BeB⁷⁺ at a bond length of 0.28: a lower bound from the local energy of a Jastrow function, built term by term from a shortlist

Two electrons move around these fixed nuclei, with positions (x, y, z) in bohr:
  1: charge 5 at (0, 0, −0.095)
  2: charge 4 at (0, 0, 0.185)
E is the ground-state energy. In atomic units, without the constant repulsion between the nuclei, H = −∇²/2 + V, where ∇ acts on the coordinates of both electrons, u is the distance between them, and V is 1/u plus the sum over electrons and nuclei of −(charge)/(distance). Write Δ for ∇².
A variational calculation with many Gaussians gives −50.956, a little above E (computed). The task is to prove a lower bound without a basis set.

Terms that are alike share a coefficient, and are written as sums:
  Σ is over all the nuclei
  Σ_A is over nucleus 1
  Σ_B is over nucleus 2
  Σ_K is over the pair (1, 2), 0.28 apart
Inside a sum, a is an electron's distance from the first nucleus and b from the second. So |∇a| = 1 and Δa = 2/a, and c = ∇a·∇b is the cosine of the angle between the directions to the two nuclei. Also r² = x² + y² + z². A term for one electron stands for its sum over both.
Terms for both electrons depend on u and, inside a sum, on the electrons' distances a₁ and a₂ from the nucleus, on Hylleraas's coordinates s = a₁ + a₂ and t = a₁ − a₂, and on the scalar product h of their positions measured from it. In those terms p = a₁a₂, and c is instead h/p, the cosine of the angle between the electrons. Then
  |∇s|² = 2, |∇t|² = 2, |∇u|² = 2, |∇h|² = (s² + t²)/2, ∇s·∇t = 0, ∇s·∇u = s(1 − c)/u, ∇s·∇h = sc, ∇t·∇u = t(1 + c)/u, ∇t·∇h = −tc, ∇u·∇h = −u, Δs = 2s/p, Δt = −2t/p, Δu = 4/u, Δh = 0.
They may also use g = Σ(1/(0.03 + a²)) and v = z/√(0.05 + r²), with a subscript for the electron.

The local energy of φ = exp(−S) is
  W = Hφ/φ = V + ΔS/2 − |∇S|²/2.
For any state ψ, integration by parts gives ⟨ψ|H − W|ψ⟩ = ∫|∇ψ − ψ∇φ/φ|²/2 ≥ 0, so E ≥ inf W (Barta's inequality). Here S must be finite inside the region. It may have cusps, but no kink across a surface, which would add a delta function to W. W is concave in the coefficients of S, so optimizing them is a convex problem with one constraint for each configuration, and only a few constraints are active. Adding a multiple of f to S changes W at the rate Δf/2 − ∇S·∇f. It can raise the best bound by at most its coefficient times the sum of these rates, weighted by the active constraints' Lagrange multipliers. Limits are for ε → 0⁺. Where W diverges, the constraint is that its leading coefficient is not negative, and the rates are those of that coefficient. The rates use the printed coefficients. Multipliers and optimized values are only computed. The multipliers add up to 1, apart from those where W diverges, and negligible ones are left out. “Proved” means that W ≥ the bound was verified for all configurations by interval arithmetic on boxes, with 1/r as a coordinate far away, and with each pole bounded through its coefficient. In six dimensions that is costly, so only the last S is proved. To keep it affordable, the optimization holds the coefficient of each pole at a nucleus above 0.06, and that of 1/u above 0.15. The proved bound is rounded down, and the gaps and the final percentage come from the printed energies.

Start with S = α Σ_A(a) + β Σ_B(a), a product of orbitals on all the nuclei. W's poles at the nuclei must not be negative, so α ≥ 5 and β ≥ 4. But far away all the ∇a are parallel, so |∇S|² tends to at least 162, and the best bound is only −81. S needs each cusp only near its own nucleus.

The first new term comes from a scan of logarithms and reciprocals of sums over the nuclei, with constants sized from the charges and the variational calculation. Every candidate in turn is added, with all the coefficients roughly optimized, and one is picked by how much of the gap to the computed E it closes, with a penalty for its length. The other candidates shown are sampled afterwards, favouring those that gain, but leaving out any that beat it or nearly tie.

Round 1. About 60 candidates are tried for a term γf, including these:
  f = 1/Σ(1/(1 + a)), for which, with m for the sum, ∇m = Σ((−1/(1 + a)²)∇a), Δm = Σ(2/(1 + a)³ − 2/(a(1 + a)²)) and Δf = 2|∇m|²/m³ − Δm/m².
  f = ln(Σ(exp(−5a))), for which, with m for the sum, ∇m = Σ((−5 exp(−5a))∇a), Δm = Σ((25 − 10/a) exp(−5a)) and Δf = Δm/m − |∇m|²/m².
  f = ln(1.5 Σ_A(exp(−4a)) + Σ_B(exp(−4a))).
  f = ln(Σ(1/(1 + a)⁴)), for which, with m for the sum, ∇m = Σ((−4/(1 + a)⁵)∇a), Δm = Σ(20/(1 + a)⁶ − 8/(a(1 + a)⁵)) and Δf = Δm/m − |∇m|²/m².
With all the coefficients optimized again:
  f | best γ | bound
  1/Σ(1/(1 + a)) | 24 | −54.0
  ln(Σ(exp(−5a))) | −0.82 | −53.7
  ln(1.5 Σ_A(exp(−4a)) + Σ_B(exp(−4a))) | −1.3 | −53.4
  ln(Σ(1/(1 + a)⁴)) | −1.5 | −57.0
Keep ln(1.5 Σ_A(exp(−4a)) + Σ_B(exp(−4a))), so that S = α Σ_A(a) + β Σ_B(a) + γ ln(1.5 Σ_A(exp(−4a)) + Σ_B(exp(−4a))).
Refined further, the optimum has γ ≈ −1.28, β ≈ 0.678 and α ≈ 0.876, and before rounding gives inf W ≈ −53.39 (computed), which leaves a gap of 2.4 to the computed E.
At the optimum, the active constraints are:
  (1) electron 1 at (−0.2, 0, 0.06), 0.24 from nucleus 2; electron 2 at (0.2, 0, 0.06), 0.24 from nucleus 2; u ≈ 0.40: multiplier 0.73
  (2) electron 1 at (−0.01, 0, −0.17), 0.076 from nucleus 1; electron 2 at (0.1, 0, 0.23), 0.11 from nucleus 2; u ≈ 0.41: multiplier 0.27

Later terms often gain nothing until others are there, so a larger search, which is not shown, first makes a shortlist. From about 260 simple terms, sized in the same way, it adds many to S, picking each to reduce the mean square of W's shortfall below a goal near the computed E. It then drops the least useful of them until 10 are left, and repeats the adding and dropping twice more.
The later rounds go back to the S of round 1, and only decide in what order to add these terms, and when to stop. Each optimizes roughly with every unused one, then fully with the three that look best, and keeps the best of those. Their pairs are tried too, and the best pair is kept instead if it does clearly better and none of the three gains much alone. Only then are the pairs shown, without near-ties. A few other terms are drawn at random for comparison. They are never kept, and are left out if they nearly tie with the best of the three, or beat it.

Round 2. The shortlist has 10 candidates for a term δf, and these look best:
  f = Σ(h/(1 + s)³), Δf = Σ(−6hs/(p(1 + s)⁴) − 6sc/(1 + s)⁴ + 24h/(1 + s)⁵).
  f = Σ(u²/(0.2 + s)²), Δf = Σ(12/(0.2 + s)² − 8s(1 − c)/(0.2 + s)³ − 4su²/(p(0.2 + s)³) + 12u²/(0.2 + s)⁴).
  f = ln(0.5 + u), Δf = 4/(u(0.5 + u)) − 2/(0.5 + u)².
Others, for comparison:
  f = Σ_B(√(0.03 + a²)), Δf = Σ_B(3/√(0.03 + a²) − a²/((0.03 + a²)√(0.03 + a²))).
  f = Σ_A(t²/(0.3 + s + u)), Δf = Σ_A(4/(0.3 + s + u) − 4t²/(p(0.3 + s + u)) − 4t²(2 + c)/(u(0.3 + s + u)²) − 2st²/(p(0.3 + s + u)²) + 4st²(1 − c)/(u(0.3 + s + u)³) + 8t²/(0.3 + s + u)³).
With all the coefficients optimized again:
  f | rates at (1), (2) | weighted sum | best δ | bound
  Σ(h/(1 + s)³) | 1.4, 2.0 | 1.6 | 0.58 | −52.75
  Σ(u²/(0.2 + s)²) | −18, −35 | −23 | −0.039 | −52.82
  ln(0.5 + u) | −7.8, −8.9 | −8.1 | −0.14 | −52.42
  Σ_B(√(0.03 + a²)) | 1.3, 0.36 | 1.0 | 0.16 | −53.29
  Σ_A(t²/(0.3 + s + u)) | 1.7, −1.9 | 0.73 | no gain (meaning under about 1% of what is left to gain)
Keep ln(0.5 + u), so that S = α Σ_A(a) + β Σ_B(a) + γ ln(1.5 Σ_A(exp(−4a)) + Σ_B(exp(−4a))) + δ ln(0.5 + u).
Refined further, the optimum has δ ≈ −0.14, γ ≈ −1.29, β ≈ 0.713 and α ≈ 0.895, and before rounding gives inf W ≈ −52.42 (computed), which leaves a gap of 1.5.
At the optimum, the active constraints are:
  (1) electron 1 at (0.13, 0, −0.11), 0.13 from nucleus 1; electron 2 at (0.16, 0, 0.19), 0.16 from nucleus 2; u ≈ 0.30: multiplier 0.9
  (2) electron 1 at (0.2, 0, 0.07), 0.23 from nucleus 2; electron 2 at (−0.2, 0, 0.07), 0.23 from nucleus 2; u ≈ 0.40: multiplier 0.1

Round 3. The shortlist has nine candidates for a term ηf, and these look best:
  f = Σ_K(ab/(0.5 + a + b)), Δf = Σ_K(2a/(b(0.5 + a + b)) + 2b/(a(0.5 + a + b)) + 2c/(0.5 + a + b) − 2a(2 + c)/(0.5 + a + b)² − 2b(2 + c)/(0.5 + a + b)² + 4ab(1 + c)/(0.5 + a + b)³).
  f = (v₁ − v₂)²/(0.3 + u).
  f = ln(Σ(1/(0.2 + a²))), for which, with m for the sum, ∇m = Σ((−2a/(0.2 + a²)²)∇a), Δm = Σ(8a²/(0.2 + a²)³ − 6/(0.2 + a²)²) and Δf = Δm/m − |∇m|²/m².
Others, for comparison:
  f = z²/(0.01 + r²), Δf = 2/(0.01 + r²) − 14z²/(0.01 + r²)² + 8r²z²/(0.01 + r²)³.
  f = Σ_A(t²/(0.5 + u)), Δf = Σ_A(4/(0.5 + u) − 4t²/(p(0.5 + u)) − 4t²(2 + c)/(u(0.5 + u)²) + 4t²/(0.5 + u)³).
  f = ln(0.1 + r²), Δf = 6/(0.1 + r²) − 4r²/(0.1 + r²)².
  f = z/(0.03 + r²), Δf = 8r²z/(0.03 + r²)³ − 10z/(0.03 + r²)².
With all the coefficients optimized again:
  f | rates at (1), (2) | weighted sum | best η | bound
  Σ_K(ab/(0.5 + a + b)) | 0.38, −0.54 | 0.29 | 1.2 | −52.15
  (v₁ − v₂)²/(0.3 + u) | −70, 28 | −60 | −0.0049 | −52.22
  ln(Σ(1/(0.2 + a²))) | −3.8, −1.7 | −3.6 | −0.084 | −52.13
  z²/(0.01 + r²) | −9.7, 27 | −6.0 | −0.0066 | −52.39
  Σ_A(t²/(0.5 + u)) | 0.21, 2.2 | 0.41 | no gain
  ln(0.1 + r²) | 2.2, 1.4 | 2.1 | 0.052 | −52.32
  z/(0.03 + r²) | 50, −35 | 42 | 0.0039 | −52.33
Keep ln(Σ(1/(0.2 + a²))), so that S = α Σ_A(a) + β Σ_B(a) + γ ln(1.5 Σ_A(exp(−4a)) + Σ_B(exp(−4a))) + δ ln(0.5 + u) + η ln(Σ(1/(0.2 + a²))).
Refined further, the optimum has η ≈ −0.0836, δ ≈ −0.151, γ ≈ −1.28, β ≈ 0.639 and α ≈ 0.855, and before rounding gives inf W ≈ −52.13 (computed), which leaves a gap of 1.2.
At the optimum, the active constraints are:
  (1) electron 1 at (0.11, 0, 0.17), 0.11 from nucleus 2; electron 2 at (0.35, 0, −0.04), 0.35 from nucleus 1; u ≈ 0.32: multiplier 0.29
  (2) electron 1 at (−0.22, 0, 0.07), 0.25 from nucleus 2; electron 2 at (0.22, 0, 0.07), 0.25 from nucleus 2; u ≈ 0.44: multiplier 0.26
  (3) electron 1 at (0.14, 0, −0.09), 0.14 from nucleus 1; electron 2 at (0.15, 0, 0.19), 0.15 from nucleus 2; u ≈ 0.28: multiplier 0.25
  (4) electron 1 at (0.12, 0, −0.07), 0.12 from nucleus 1; electron 2 at (0.3, 0, 0.19), 0.30 from nucleus 2; u ≈ 0.32: multiplier 0.2
  (5) electron 1 at (ε, 0, −0.095), on nucleus 1; electron 2 at (0.89, 0, 0.82), 1.1 from nucleus 2; u ≈ 1.3: εW → α − 3.29γ − 5 (to three digits), multiplier 2

Round 4. The shortlist has eight candidates for a term ζf, and these look best:
  f = Σ_K(ab/(0.5 + a + b)).
  f = Σ(h/(1 + s)³).
  f = Σ_K(1/(0.01 + ab)), Δf = Σ_K(−2a/(b(0.01 + ab)²) − 2b/(a(0.01 + ab)²) − 2c/(0.01 + ab)² + 2a²/(0.01 + ab)³ + 2b²/(0.01 + ab)³ + 4abc/(0.01 + ab)³).
Others, for comparison:
  f = (g₁ − g₂)²/(0.3 + u).
  f = Σ_B(u²/(0.2 + s)²), Δf = Σ_B(12/(0.2 + s)² − 8s(1 − c)/(0.2 + s)³ − 4su²/(p(0.2 + s)³) + 12u²/(0.2 + s)⁴).
  f = Σ_A(t²/(1 + s + u)), Δf = Σ_A(4/(1 + s + u) − 4t²/(p(1 + s + u)) − 4t²(2 + c)/(u(1 + s + u)²) − 2st²/(p(1 + s + u)²) + 4st²(1 − c)/(u(1 + s + u)³) + 8t²/(1 + s + u)³).
  f = ln(0.2 Σ_A(exp(−6a)) + Σ_B(exp(−6a))).
With all the coefficients optimized again:
  f | rates at (1), (2), (3), (4), (5) | weighted sum | best ζ | bound
  Σ_K(ab/(0.5 + a + b)) | −0.37, −0.87, 0.42, −0.58, 0.36 | 0.38 | 0.68 | −51.98
  Σ(h/(1 + s)³) | −1.3, 1.5, −0.85, −1.3, 0 | −0.46 | −0.28 | −52.04
  Σ_K(1/(0.01 + ab)) | 870, 820, 1400, 950, −2800 | −4600 | −0.0000099 | −52.10
  (g₁ − g₂)²/(0.3 + u) | −18000, 23000, 60000, 2300, 0 | 16000 | no gain
  Σ_B(u²/(0.2 + s)²) | 8.9, −11, 6.8, 6.7, 0 | 2.8 | 0.0079 | −52.11
  Σ_A(t²/(1 + s + u)) | 0.82, 1.0, 0.37, −1.2, −0.85 | −1.3 | no gain
  ln(0.2 Σ_A(exp(−6a)) + Σ_B(exp(−6a))) | −2.6, 12, −2.8, 14, −3.1 | −1.7 | no gain
Keep Σ_K(ab/(0.5 + a + b)), so that S = α Σ_A(a) + β Σ_B(a) + γ ln(1.5 Σ_A(exp(−4a)) + Σ_B(exp(−4a))) + δ ln(0.5 + u) + η ln(Σ(1/(0.2 + a²))) + ζ Σ_K(ab/(0.5 + a + b)).
Refined further, the optimum has ζ ≈ 0.691, η ≈ −0.0742, δ ≈ −0.119, γ ≈ −1.17, β ≈ 0.682 and α ≈ 0.982, and before rounding gives inf W ≈ −51.98 (computed), which leaves a gap of 1.0.
At the optimum, the active constraints are:
  (1) electron 1 at (0.11, 0, −0.04), 0.12 from nucleus 1; electron 2 at (0.34, 0, 0.3), 0.36 from nucleus 2; u ≈ 0.41: multiplier 0.73
  (2) electron 1 at (0.11, 0, 0.21), 0.11 from nucleus 2; electron 2 at (0.11, 0, −0.12), 0.11 from nucleus 1; u ≈ 0.33: multiplier 0.23
  (3) electron 1 at (−0.22, 0, 0.07), 0.25 from nucleus 2; electron 2 at (0.22, 0, 0.07), 0.25 from nucleus 2; u ≈ 0.44: multiplier 0.04
  (4) electron 1 at (ε, 0, 0.185), on nucleus 2; electron 2 at (0.38, 0, 0.31), 0.40 from nucleus 2; u ≈ 0.40: εW → β − 2.69γ + 0.359ζ − 4 (to three digits), multiplier 0.68
  (5) electron 1 at (ε, 0, −0.095), on nucleus 1; electron 2 at (0.4, 0, −0.49), 0.56 from nucleus 1; u ≈ 0.56: εW → α − 3.29γ + 0.359ζ − 5 (to three digits), multiplier 0.36

Round 5. The shortlist has seven candidates for a term κf, and these look best:
  f = Σ(t²/(0.3 + u)²), Δf = Σ(4/(0.3 + u)² − 4t²/(p(0.3 + u)²) − 8t²(2 + c)/(u(0.3 + u)³) + 12t²/(0.3 + u)⁴).
  f = Σ_A(t²/(0.3 + u)), Δf = Σ_A(4/(0.3 + u) − 4t²/(p(0.3 + u)) − 4t²(2 + c)/(u(0.3 + u)²) + 4t²/(0.3 + u)³).
  f = Σ(h/(1 + s)³).
Others, for comparison:
  f = Σ_B(1/((0.2 + a₁²)(0.2 + a₂²))).
  f = Σ_K(ln(0.01 + ab)), Δf = Σ_K(2a/(b(0.01 + ab)) + 2b/(a(0.01 + ab)) + 2c/(0.01 + ab) − a²/(0.01 + ab)² − b²/(0.01 + ab)² − 2abc/(0.01 + ab)²).
  f = Σ(ln(1 + s)), Δf = Σ(2s/(p(1 + s)) − 2/(1 + s)²).
With all the coefficients optimized again:
  f | rates at (1), (2), (3), (4), (5) | weighted sum | best κ | bound
  Σ(t²/(0.3 + u)²) | −13, −1.5, 7.3, −1.6, −1.5 | −11 | −0.049 | −51.69
  Σ_A(t²/(0.3 + u)) | −8.6, −0.44, 2.7, 0, −1.3 | −6.7 | −0.033 | −51.86
  Σ(h/(1 + s)³) | −1.1, −0.13, 1.5, 0, 0 | −0.77 | −0.41 | −51.70
  Σ_B(1/((0.2 + a₁²)(0.2 + a₂²))) | 63, −53, 16, 0, 0 | 34 | 0.0011 | −51.97
  Σ_K(ln(0.01 + ab)) | −18, −11, −33, 28, 28 | 12 | no gain
  Σ(ln(1 + s)) | −2.2, 1.5, −3.2, 0.71, 0.64 | −0.68 | −0.11 | −51.96
Keep Σ(t²/(0.3 + u)²), so that S = α Σ_A(a) + β Σ_B(a) + γ ln(1.5 Σ_A(exp(−4a)) + Σ_B(exp(−4a))) + δ ln(0.5 + u) + η ln(Σ(1/(0.2 + a²))) + ζ Σ_K(ab/(0.5 + a + b)) + κ Σ(t²/(0.3 + u)²).
Refined further, the optimum has κ ≈ −0.049, ζ ≈ 1.69, η ≈ −0.102, δ ≈ −0.175, γ ≈ −1.02, β ≈ 0.722 and α ≈ 1.11, and before rounding gives inf W ≈ −51.7 (computed), which leaves a gap of 0.74.
At the optimum, the active constraints are:
  (1) electron 1 at (0.145, 0, −0.038), 0.16 from nucleus 1; electron 2 at (0.147, 0, 0.512), 0.36 from nucleus 2; u ≈ 0.55: multiplier 0.49
  (2) electron 1 at (0.147, 0, −0.061), 0.15 from nucleus 1; electron 2 at (0.185, 0, 0.223), 0.19 from nucleus 2; u ≈ 0.29: multiplier 0.42
  (3) electron 1 at (0.06, 0, 0.01), 0.12 from nucleus 1; electron 2 at (−0.09, 0, 0.1), 0.12 from nucleus 2; u ≈ 0.17: multiplier 0.09
  (4) electron 1 at (ε, 0, −0.095), on nucleus 1; electron 2 at (1/ε, 0, −0.1/ε), far away: εW → α − 3.29γ + 0.359ζ − 5 (to three digits), multiplier 1.6
  (5) electron 1 at (ε, 0, 0.185), on nucleus 2; electron 2 at (0.9/ε, 0, 0.4/ε), far away: εW → β − 2.69γ + 0.359ζ − 4 (to three digits), multiplier 0.59

Round 6. The shortlist has six candidates for a term νf, and these look best:
  f = ln(Σ(1/(0.02 + a²))), for which, with m for the sum, ∇m = Σ((−2a/(0.02 + a²)²)∇a), Δm = Σ(8a²/(0.02 + a²)³ − 6/(0.02 + a²)²) and Δf = Δm/m − |∇m|²/m².
  f = Σ(u²/(0.2 + s)²).
  f = Σ_K(1/(0.01 + ab)).
Others, for comparison:
  f = Σ_B(h/(0.2 + s)), Δf = Σ_B(−2hs/(p(0.2 + s)²) − 2sc/(0.2 + s)² + 4h/(0.2 + s)³).
  f = z/(0.1 + r²), Δf = 8r²z/(0.1 + r²)³ − 10z/(0.1 + r²)².
  f = Σ_B(u³/(1 + s)³), Δf = Σ_B(24u/(1 + s)³ − 18su(1 − c)/(1 + s)⁴ − 6su³/(p(1 + s)⁴) + 24u³/(1 + s)⁵).
With all the coefficients optimized again:
  f | rates at (1), (2), (3), (4), (5) | weighted sum | best ν | bound
  ln(Σ(1/(0.02 + a²))) | 25, 15, −42, 0, 0 | 15 | 0.0082 | −51.62
  Σ(u²/(0.2 + s)²) | 0.85, 15, 18, 0, 0 | 8.3 | 0.018 | −51.58
  Σ_K(1/(0.01 + ab)) | 700, 1100, −540, −2800, −2800 | −5400 | −0.000038 | −51.55
  Σ_B(h/(0.2 + s)) | 0.43, −1.7, 0.63, 0, 0 | −0.45 | no gain
  z/(0.1 + r²) | 8.9, −2.2, −52, 0, 0 | −1.2 | no gain
  Σ_B(u³/(1 + s)³) | −0.088, 0.66, 0.59, 0, 0 | 0.29 | 0.054 | −51.69
Keep Σ_K(1/(0.01 + ab)), so that S = α Σ_A(a) + β Σ_B(a) + γ ln(1.5 Σ_A(exp(−4a)) + Σ_B(exp(−4a))) + δ ln(0.5 + u) + η ln(Σ(1/(0.2 + a²))) + ζ Σ_K(ab/(0.5 + a + b)) + κ Σ(t²/(0.3 + u)²) + ν Σ_K(1/(0.01 + ab)).
Refined further, the optimum has ν ≈ −0.0000376, κ ≈ −0.0529, ζ ≈ 1.34, η ≈ −0.179, δ ≈ −0.164, γ ≈ −1.05, β ≈ 0.648 and α ≈ 1.02, and before rounding gives inf W ≈ −51.55 (computed), which leaves a gap of 0.59.
At the optimum, the active constraints are:
  (1) electron 1 at (0.23, 0, −0.1), 0.23 from nucleus 1; electron 2 at (0.31, 0, 0.3), 0.33 from nucleus 2; u ≈ 0.41: multiplier 0.38
  (2) electron 1 at (0.095, 0, 0.165), 0.097 from nucleus 2; electron 2 at (−0.008, 0.088, −0.03), 0.11 from nucleus 1; u ≈ 0.24: multiplier 0.35
  (3) electron 1 at (0.09, 0, −0.13), 0.097 from nucleus 1; electron 2 at (0.35, 0, 0.26), 0.36 from nucleus 2; u ≈ 0.47: multiplier 0.27
  (4) electron 1 at (ε, 0, −0.095), on nucleus 1; electron 2 at (0.8/ε, 0, −0.6/ε), far away: εW → α − 3.29γ + 0.359ζ − 2800ν − 5 (to three digits), multiplier 0.28

Round 7. The shortlist has five candidates for a term τf, and these look best:
  f = Σ(u²/(0.2 + s)²).
  f = (v₁ − v₂)²/(0.3 + u).
  f = Σ(h/(1 + s)³).
Others, for comparison:
  f = Σ_A(1/(0.01 + a²)), Δf = Σ_A(8a²/(0.01 + a²)³ − 6/(0.01 + a²)²).
  f = Σ_A(t²/(0.5 + u)).
  f = Σ_A(u/(0.3 + s)), Δf = Σ_A(4/(u(0.3 + s)) − 2s(1 − c)/(u(0.3 + s)²) − 2su/(p(0.3 + s)²) + 4u/(0.3 + s)³).
With all the coefficients optimized again:
  f | rates at (1), (2), (3), (4) | weighted sum | best τ | bound
  Σ(u²/(0.2 + s)²) | 8.4, 11, 4.1, 0 | 8.1 | 0.016 | −51.46
  (v₁ − v₂)²/(0.3 + u) | −18, −18, −49, 0 | −26 | −0.0040 | −51.48
  Σ(h/(1 + s)³) | −0.78, −0.17, −0.57, 0 | −0.51 | −0.15 | −51.49
  Σ_A(1/(0.01 + a²)) | 900, 450, 370, 0 | 600 | no gain
  Σ_A(t²/(0.5 + u)) | 0.27, −0.19, −5.3, −2.0 | −2.0 | −0.043 | −51.51
  Σ_A(u/(0.3 + s)) | 2.2, 2.9, −1.2, 0 | 1.5 | 0.048 | −51.49
Keep Σ(u²/(0.2 + s)²), so that S = α Σ_A(a) + β Σ_B(a) + γ ln(1.5 Σ_A(exp(−4a)) + Σ_B(exp(−4a))) + δ ln(0.5 + u) + η ln(Σ(1/(0.2 + a²))) + ζ Σ_K(ab/(0.5 + a + b)) + κ Σ(t²/(0.3 + u)²) + ν Σ_K(1/(0.01 + ab)) + τ Σ(u²/(0.2 + s)²).
Refined further, the optimum has τ ≈ 0.016, ν ≈ −0.0000279, κ ≈ −0.0456, ζ ≈ 1.3, η ≈ −0.165, δ ≈ −0.206, γ ≈ −1.07, β ≈ 0.651 and α ≈ 1.01, and before rounding gives inf W ≈ −51.46 (computed), which leaves a gap of 0.50.
At the optimum, the active constraints are:
  (1) electron 1 at (0.23, 0, −0.07), 0.23 from nucleus 1; electron 2 at (0.28, 0, 0.19), 0.28 from nucleus 2; u ≈ 0.26: multiplier 0.32
  (2) electron 1 at (0.113, 0, −0.016), 0.14 from nucleus 1; electron 2 at (−0.207, 0, 0.524), 0.40 from nucleus 2; u ≈ 0.63: multiplier 0.28
  (3) electron 1 at (−0.084, 0, 0.195), 0.085 from nucleus 2; electron 2 at (0.085, 0, −0.022), 0.11 from nucleus 1; u ≈ 0.28: multiplier 0.16
  (4) electron 1 at (0.104, 0.001, −0.044), 0.12 from nucleus 1; electron 2 at (0.121, 0, 0.173), 0.12 from nucleus 2; u ≈ 0.22: multiplier 0.14
  (5) electron 1 at (0, 0, −0.147), 0.052 from nucleus 1; electron 2 at (0, 0, 0.623), 0.44 from nucleus 2; u ≈ 0.77: multiplier 0.1
  (6) electron 1 at (ε, 0, −0.095), on nucleus 1; electron 2 at (0.8/ε, 0, −0.6/ε), far away: εW → α − 3.29γ + 0.359ζ − 2800ν − 5 (to three digits), multiplier 0.25

Round 8. The shortlist has four candidates for a term ξf, and these look best:
  f = (v₁ − v₂)²/(0.3 + u).
  f = Σ_A(t²/(0.3 + u)).
  f = ln(Σ(1/(0.02 + a²))).
Others, for comparison:
  f = Σ_A(u/(1 + s)), Δf = Σ_A(4/(u(1 + s)) − 2s(1 − c)/(u(1 + s)²) − 2su/(p(1 + s)²) + 4u/(1 + s)³).
  f = Σ_K(1/(0.03 + ab)), Δf = Σ_K(−2a/(b(0.03 + ab)²) − 2b/(a(0.03 + ab)²) − 2c/(0.03 + ab)² + 2a²/(0.03 + ab)³ + 2b²/(0.03 + ab)³ + 4abc/(0.03 + ab)³).
  f = Σ_B(√(0.1 + a²)), Δf = Σ_B(3/√(0.1 + a²) − a²/((0.1 + a²)√(0.1 + a²))).
With all the coefficients optimized again:
  f | rates at (1), (2), (3), (4), (5), (6) | weighted sum | best ξ | bound
  (v₁ − v₂)²/(0.3 + u) | −16, 11, −13, −45, −78, 0 | −18 | −0.0033 | −51.41
  Σ_A(t²/(0.3 + u)) | 1.4, −5.8, −1.3, −1.6, −16, −2 | −3.7 | −0.036 | −51.39
  ln(Σ(1/(0.02 + a²))) | 39, 14, −66, −32, −54, 0 | −4.0 | −0.0034 | −51.45
  Σ_A(u/(1 + s)) | 3.13, −2.64, −0.485, 4.78, −8.22, 0 | 0.032 | no gain
  Σ_K(1/(0.03 + ab)) | 426, 115, −244, 140, −774, −311 | −6.1 | no gain
  Σ_B(√(0.1 + a²)) | −1.7, −0.48, 6.4, 4.7, −5.4, 0 | 0.46 | 0.092 | −51.44
Keep Σ_A(t²/(0.3 + u)), so that S = α Σ_A(a) + β Σ_B(a) + γ ln(1.5 Σ_A(exp(−4a)) + Σ_B(exp(−4a))) + δ ln(0.5 + u) + η ln(Σ(1/(0.2 + a²))) + ζ Σ_K(ab/(0.5 + a + b)) + κ Σ(t²/(0.3 + u)²) + ν Σ_K(1/(0.01 + ab)) + τ Σ(u²/(0.2 + s)²) + ξ Σ_A(t²/(0.3 + u)).
Refined further, the optimum has ξ ≈ −0.0357, τ ≈ 0.0192, ν ≈ −0.0000306, κ ≈ −0.0379, ζ ≈ 1.49, η ≈ −0.152, δ ≈ −0.212, γ ≈ −1.04, β ≈ 0.699 and α ≈ 1.04, and before rounding gives inf W ≈ −51.39 (computed), which leaves a gap of 0.43.
At the optimum, the active constraints with the largest multipliers, apart from those where W diverges, are:
  (1) electron 1 at (0.11, 0, 0.14), 0.12 from nucleus 2; electron 2 at (−0.17, 0, −0.43), 0.38 from nucleus 1; u ≈ 0.64: multiplier 0.241
  (2) electron 1 at (0.1, 0, −0.05), 0.11 from nucleus 1; electron 2 at (0.11, 0, 0.14), 0.12 from nucleus 2; u ≈ 0.19: multiplier 0.23
  (3) electron 1 at (0.28, 0, −0.08), 0.28 from nucleus 1; electron 2 at (0.29, 0, 0.18), 0.29 from nucleus 2; u ≈ 0.26: multiplier 0.21
  (4) electron 1 at (0, 0, −0.17), 0.075 from nucleus 1; electron 2 at (0, 0, 0.58), 0.40 from nucleus 2; u ≈ 0.75: multiplier 0.15

Round 9. The shortlist has three candidates for a term θf:
  f = (v₁ − v₂)²/(0.3 + u).
  f = Σ(h/(1 + s)³).
  f = ln(Σ(1/(0.02 + a²))).
Others, for comparison:
  f = Σ(u³/(0.3 + s)³), Δf = Σ(24u/(0.3 + s)³ − 18su(1 − c)/(0.3 + s)⁴ − 6su³/(p(0.3 + s)⁴) + 24u³/(0.3 + s)⁵).
  f = Σ_A(ln(0.5 + a)), Δf = Σ_A(2/(a(0.5 + a)) − 1/(0.5 + a)²).
  f = Σ_A(t²/(1 + s)²), Δf = Σ_A(4/(1 + s)² − 4t²/(p(1 + s)²) − 4st²/(p(1 + s)³) + 12t²/(1 + s)⁴).
With all the coefficients optimized again:
  f | best θ | bound
  (v₁ − v₂)²/(0.3 + u) | −0.0038 | −51.29
  Σ(h/(1 + s)³) | no gain
  ln(Σ(1/(0.02 + a²))) | −0.0071 | −51.36
  Σ(u³/(0.3 + s)³) | −0.0067 | −51.38
  Σ_A(ln(0.5 + a)) | no gain
  Σ_A(t²/(1 + s)²) | no gain
Keep (v₁ − v₂)²/(0.3 + u), so that S = α Σ_A(a) + β Σ_B(a) + γ ln(1.5 Σ_A(exp(−4a)) + Σ_B(exp(−4a))) + δ ln(0.5 + u) + η ln(Σ(1/(0.2 + a²))) + ζ Σ_K(ab/(0.5 + a + b)) + κ Σ(t²/(0.3 + u)²) + ν Σ_K(1/(0.01 + ab)) + τ Σ(u²/(0.2 + s)²) + ξ Σ_A(t²/(0.3 + u)) + θ(v₁ − v₂)²/(0.3 + u).
Refined further, the optimum has θ ≈ −0.00374, ξ ≈ −0.0633, τ ≈ 0.0154, ν ≈ −0.0000359, κ ≈ −0.0282, ζ ≈ 1.61, η ≈ −0.126, δ ≈ −0.208, γ ≈ −0.993, β ≈ 0.787 and α ≈ 1.12, and before rounding gives inf W ≈ −51.29 (computed), which leaves a gap of 0.33.

Round 10. The shortlist has two candidates for a term ωf:
  f = ln(Σ(1/(0.02 + a²))).
  f = Σ(h/(1 + s)³).
Another, for comparison:
  f = ln(0.2 Σ_A(exp(−10a)) + Σ_B(exp(−10a))).
With all the coefficients optimized again:
  f | best ω | bound
  ln(Σ(1/(0.02 + a²))) | −0.0045 | −51.28
  Σ(h/(1 + s)³) | 0.16 | −51.27
  ln(0.2 Σ_A(exp(−10a)) + Σ_B(exp(−10a))) | no gain
One pair, as ωf + σg:
  f | g | best ω, σ | bound
  Σ(h/(1 + s)³) | ln(Σ(1/(0.02 + a²))) | 0.14, −0.0045 | −51.26
Keep Σ(h/(1 + s)³) and ln(Σ(1/(0.02 + a²))), so that S = α Σ_A(a) + β Σ_B(a) + γ ln(1.5 Σ_A(exp(−4a)) + Σ_B(exp(−4a))) + δ ln(0.5 + u) + η ln(Σ(1/(0.2 + a²))) + ζ Σ_K(ab/(0.5 + a + b)) + κ Σ(t²/(0.3 + u)²) + ν Σ_K(1/(0.01 + ab)) + τ Σ(u²/(0.2 + s)²) + ξ Σ_A(t²/(0.3 + u)) + θ(v₁ − v₂)²/(0.3 + u) + ω Σ(h/(1 + s)³) + σ ln(Σ(1/(0.02 + a²))).
Refined further, the optimum has σ ≈ −0.00434, ω ≈ 0.141, θ ≈ −0.00371, ξ ≈ −0.064, τ ≈ 0.0258, ν ≈ −0.0000467, κ ≈ −0.027, ζ ≈ 1.73, η ≈ −0.13, δ ≈ −0.21, γ ≈ −0.962, β ≈ 0.791 and α ≈ 1.15, and before rounding gives inf W ≈ −51.26 (computed), which leaves a gap of 0.30.

With the coefficients rounded one at a time, optimizing the rest again, and with room left for the interval arithmetic,
  S = 1.154 Σ_A(a) + 0.798 Σ_B(a) − 0.967 ln(1.5 Σ_A(exp(−4a)) + Σ_B(exp(−4a))) − 0.21 ln(0.5 + u) − 0.12 ln(Σ(1/(0.2 + a²))) + 1.7 Σ_K(ab/(0.5 + a + b)) − 0.027 Σ(t²/(0.3 + u)²) − 0.000044 Σ_K(1/(0.01 + ab)) + 0.023 Σ(u²/(0.2 + s)²) − 0.06 Σ_A(t²/(0.3 + u)) − 0.0035(v₁ − v₂)²/(0.3 + u) + 0.1 Σ(h/(1 + s)³) − 0.004 ln(Σ(1/(0.02 + a²)))
is proved to give E ≥ −51.29. Without the electrons' repulsion the energy would be −54.56 (computed), so the bound recovers about 91% of what the repulsion adds.